Four particles on a line with contact forces, of masses 2, 2, 1 and ∞

In the 1D continuum (ħ = 1), four particles with masses 2, 2, 1 and ∞ have
H = p₁²/4 + p₂²/4 + p₃²/2 − 3δ(x₁₂) − 4δ(x₁₃) − 4δ(x₁₄) − 2δ(x₂₃) − δ(x₂₄) − 4δ(x₃₄).
E is the bottom of the spectrum, with particle 4 fixed, with no exchange symmetry imposed. Here xᵢⱼ = xᵢ − xⱼ.

Final and intermediate bounds are rounded outwards (lower ones down, upper ones up). Percentage gaps come from the printed bounds.

1. Pairs. If the momentum k is conjugate to a separation x, the lowest level of ak² − gδ(x) is −g²/(4a). A sum of such terms is at least the sum of their minima, and repulsions can be dropped. If each particle splits its kinetic energy equally among its pairs, they get a = 1/6, 1/4, 1/12, 1/4, 1/12, 1/6, and E ≥ −(9/(1/6) + 16/(1/4) + 16/(1/12) + 4/(1/4) + 1/(1/12) + 16/(1/6))/4 = −108.5.

2. Local energy. The kinks of ψ = exp(−(1/3)(9|x₁₂| + 8|x₁₃| + 24|x₁₄| + 4|x₂₃| + 6|x₂₄| + 12|x₃₄|)) cancel every δ. With the particles in a given order, ψ decays along each gap at a rate that sums the coefficients across it. Let Q = Σ (change of rate at a particle)²/(its mass). With rates in units of 1/3, Hψ/ψ = −(1/18)Q. Up to symmetry the orders are
1234: rates 41, 42, 42; Q = 41²/2 + 1²/2 = 841
1243: rates 41, 42, 24; Q = 41²/2 + 1²/2 + 24² = 1417
1324: rates 41, 49, 42; Q = 41²/2 + 8² + 7²/2 = 929
1342: rates 41, 49, 19; Q = 41²/2 + 8² + 19²/2 = 1085
1423: rates 41, 35, 24; Q = 41²/2 + 11²/2 + 24² = 1477
1432: rates 41, 35, 19; Q = 41²/2 + 16² + 19²/2 = 1277
2134: rates 19, 42, 42; Q = 19²/2 + 23²/2 = 445
2143: rates 19, 42, 24; Q = 19²/2 + 23²/2 + 24² = 1021
2314: rates 19, 35, 42; Q = 19²/2 + 16² + 7²/2 = 461
2413: rates 19, 49, 24; Q = 19²/2 + 25²/2 + 24² = 1069
3124: rates 24, 49, 42; Q = 24² + 25²/2 + 7²/2 = 913
3214: rates 24, 35, 42; Q = 24² + 11²/2 + 7²/2 = 661
By Barta's inequality the worst order, 1423, gives E ≥ −(1/18)·1477 = −1477/18 ≥ −82.06.

3. The same ψ as a trial state. An order's weight is its relative multiplicity (1 unless marked) over the product of its rates:
Σ weights = 1/72324 + 1/41328 + 1/84378 + 1/38171 + 1/34440 + 1/27265 + 1/33516 + 1/19152 + 1/27930 + 1/22344 + 1/49392 + 1/35280 ≤ 0.00035299,
Σ weights·Q = 841/72324 + 1417/41328 + 929/84378 + 1085/38171 + 1477/34440 + 1277/27265 + 445/33516 + 1021/19152 + 461/27930 + 1069/22344 + 913/49392 + 661/35280 ≥ 0.34322,
so E ≤ −(1/18)·0.34322/0.00035299 ≤ −54.01.

Result: −82.06 ≤ E ≤ −54.01. Relative to the trial state's total binding, 54.01, the gaps are 101% (equal shares) and 51.9% (local energy). Orders equivalent to 1423 hold 8.2% of ψ², and those equivalent to 2143, with the largest weight, hold 14.8%.

The same argument bounds each pair of fragments. Their largest Q add up to one of these values, each shown for one split:
234 and 1: 10²/2 + 16² = 306
134 and 2: 32²/2 + 20² = 912
124 and 3: 33²/2 + 15²/2 = 657
123 and 4: 17²/2 + 5²/2 + 12² = 301
34 and 12: 12² + 9²/2 + 9²/2 = 225
24 and 13: 6²/2 + 8²/2 + 8² = 114
23 and 14: 4²/2 + 4² + 24²/2 = 312
So the break-up threshold is at least −(1/18)·912 ≥ −50.67, and the cluster is bound by at least 3.34.

Second case. Four particles with masses 2, 2, 1 and ∞ have
H = p₁²/4 + p₂²/4 + p₃²/2 − 6δ(x₁₂) − δ(x₁₃) − 2δ(x₁₄) − 6δ(x₂₃) − δ(x₂₄) − 4δ(x₃₄).

1. Pairs. If each particle splits its kinetic energy equally among its pairs, they get a = 1/6, 1/4, 1/12, 1/4, 1/12, 1/6, and E ≥ −(36/(1/6) + 1/(1/4) + 4/(1/12) + 36/(1/4) + 1/(1/12) + 16/(1/6))/4 = −130.

2. Local energy. The kinks of ψ = exp(−(2/3)(9|x₁₂| + |x₁₃| + 6|x₁₄| + 6|x₂₃| + 3|x₂₄| + 6|x₃₄|)) cancel every δ. With rates in units of 2/3, Hψ/ψ = −(2/9)Q. Up to symmetry the orders are
1234: rates 16, 16, 15; Q = 16²/2 + 1² = 129
1243: rates 16, 16, 13; Q = 16²/2 + 13² = 297
1324: rates 16, 27, 15; Q = 16²/2 + 11² + 12²/2 = 321
1342: rates 16, 27, 18; Q = 16²/2 + 11² + 18²/2 = 411
1423: rates 16, 19, 13; Q = 16²/2 + 6²/2 + 13² = 315
1432: rates 16, 19, 18; Q = 16²/2 + 1² + 18²/2 = 291
2134: rates 18, 16, 15; Q = 18²/2 + 2²/2 + 1² = 165
2143: rates 18, 16, 13; Q = 18²/2 + 2²/2 + 13² = 333
2314: rates 18, 19, 15; Q = 18²/2 + 1² + 4²/2 = 171
2413: rates 18, 27, 13; Q = 18²/2 + 14²/2 + 13² = 429
3124: rates 13, 27, 15; Q = 13² + 14²/2 + 12²/2 = 339
3214: rates 13, 19, 15; Q = 13² + 6²/2 + 4²/2 = 195
By Barta's inequality the worst order, 2413, gives E ≥ −(2/9)·429 = −286/3 ≥ −95.34.

3. The same ψ as a trial state.
Σ weights = 1/3840 + 1/3328 + 1/6480 + 1/7776 + 1/3952 + 1/5472 + 1/4320 + 1/3744 + 1/5130 + 1/6318 + 1/5265 + 1/3705 ≤ 0.0025913,
Σ weights·Q = 129/3840 + 297/3328 + 321/6480 + 411/7776 + 315/3952 + 291/5472 + 165/4320 + 333/3744 + 171/5130 + 429/6318 + 339/5265 + 195/3705 ≥ 0.70350,
so E ≤ −(2/9)·0.70350/0.0025913 ≤ −60.33.

Result: −95.34 ≤ E ≤ −60.33. Relative to the trial state's total binding, 60.33, the gaps are 115% (equal shares) and 58.0% (local energy). Orders equivalent to 2413 hold 6.1% of ψ², and those equivalent to 1243, with the largest weight, hold 11.6%.

The same argument bounds each pair of fragments. Their largest Q add up to one of these values, each shown for one split:
234 and 1: 9²/2 + 12² = 369/2
134 and 2: 7²/2 + 7² = 147/2
123 and 4: 15²/2 + 8²/2 + 7² = 387/2
34 and 12: 6² + 9²/2 + 9²/2 = 117
24 and 13: 3²/2 + 1²/2 + 1² = 6
23 and 14: 6²/2 + 6² + 6²/2 = 72
So the break-up threshold is at least −(2/9)·(387/2) = −43, and the cluster is bound by at least 17.33.

Third case. Four particles with masses 2, 2, 1 and ∞ have
H = p₁²/4 + p₂²/4 + p₃²/2 − 2δ(x₁₂) − δ(x₁₃) + δ(x₁₄) − 4δ(x₂₃) − 3δ(x₂₄) − 2δ(x₃₄).

1. Pairs. If each particle splits its kinetic energy equally among its attractive pairs, they get a = 5/24, 7/24, 1/4, 1/12, 1/6, and E ≥ −(4/(5/24) + 1/(7/24) + 16/(1/4) + 9/(1/12) + 4/(1/6))/4 = −1913/35 ≥ −54.66.

2. Local energy. The kinks of ψ = exp(−(2/3)(3|x₁₂| + |x₁₃| − 3|x₁₄| + 4|x₂₃| + 9|x₂₄| + 3|x₃₄|)) cancel every δ. With rates in units of 2/3, Hψ/ψ = −(2/9)Q. Up to symmetry the orders are
1234: rates 1, 11, 9; Q = 1²/2 + 10²/2 + 2² = 109/2
1243: rates 1, 11, 8; Q = 1²/2 + 10²/2 + 8² = 229/2
1324: rates 1, 7, 9; Q = 1²/2 + 6² + 2²/2 = 77/2
1342: rates 1, 7, 16; Q = 1²/2 + 6² + 16²/2 = 329/2
1423: rates 1, 16, 8; Q = 1²/2 + 8²/2 + 8² = 193/2
1432: rates 1, 16, 16; Q = 1²/2 + 16²/2 = 257/2
2134: rates 16, 11, 9; Q = 16²/2 + 5²/2 + 2² = 289/2
2143: rates 16, 11, 8; Q = 16²/2 + 5²/2 + 8² = 409/2
2314: rates 16, 16, 9; Q = 16²/2 + 7²/2 = 305/2
2413: rates 16, 7, 8; Q = 16²/2 + 1²/2 + 8² = 385/2
3124: rates 8, 7, 9; Q = 8² + 1²/2 + 2²/2 = 133/2
3214: rates 8, 16, 9; Q = 8² + 8²/2 + 7²/2 = 241/2
By Barta's inequality the worst order, 2143, gives E ≥ −(2/9)·(409/2) = −409/9 ≥ −45.45.

3. The same ψ as a trial state.
Σ weights = 1/99 + 1/88 + 1/63 + 1/112 + 1/128 + 1/256 + 1/1584 + 1/1408 + 1/2304 + 1/896 + 1/504 + 1/1152 ≤ 0.063729,
Σ weights·Q = (109/2)/99 + (229/2)/88 + (77/2)/63 + (329/2)/112 + (193/2)/128 + (257/2)/256 + (289/2)/1584 + (409/2)/1408 + (305/2)/2304 + (385/2)/896 + (133/2)/504 + (241/2)/1152 = 1521/256 ≥ 5.9414,
so E ≤ −(2/9)·5.9414/0.063729 ≤ −20.71.

Result: −45.45 ≤ E ≤ −20.71. Relative to the trial state's total binding, 20.71, the gaps are 164% (equal shares) and 119% (local energy). Orders equivalent to 2143 hold 1.1% of ψ², and those equivalent to 1324, with the largest weight, hold 24.9%.

The same argument bounds each pair of fragments. Their largest Q (0 for one without attraction) add up to one of these values, each shown for one split:
234 and 1: 13²/2 + 7² = 267/2
134 and 2: 4² + 4²/2 = 24
124 and 3: 12²/2 + 6²/2 = 90
123 and 4: 7²/2 + 2²/2 + 5² = 103/2
34 and 12: 3² + 3²/2 + 3²/2 = 18
24 and 13: 9²/2 + 1²/2 + 1² = 42
So the break-up threshold is at least −(2/9)·(267/2) ≥ −29.67, which is too low for −20.71 to prove binding.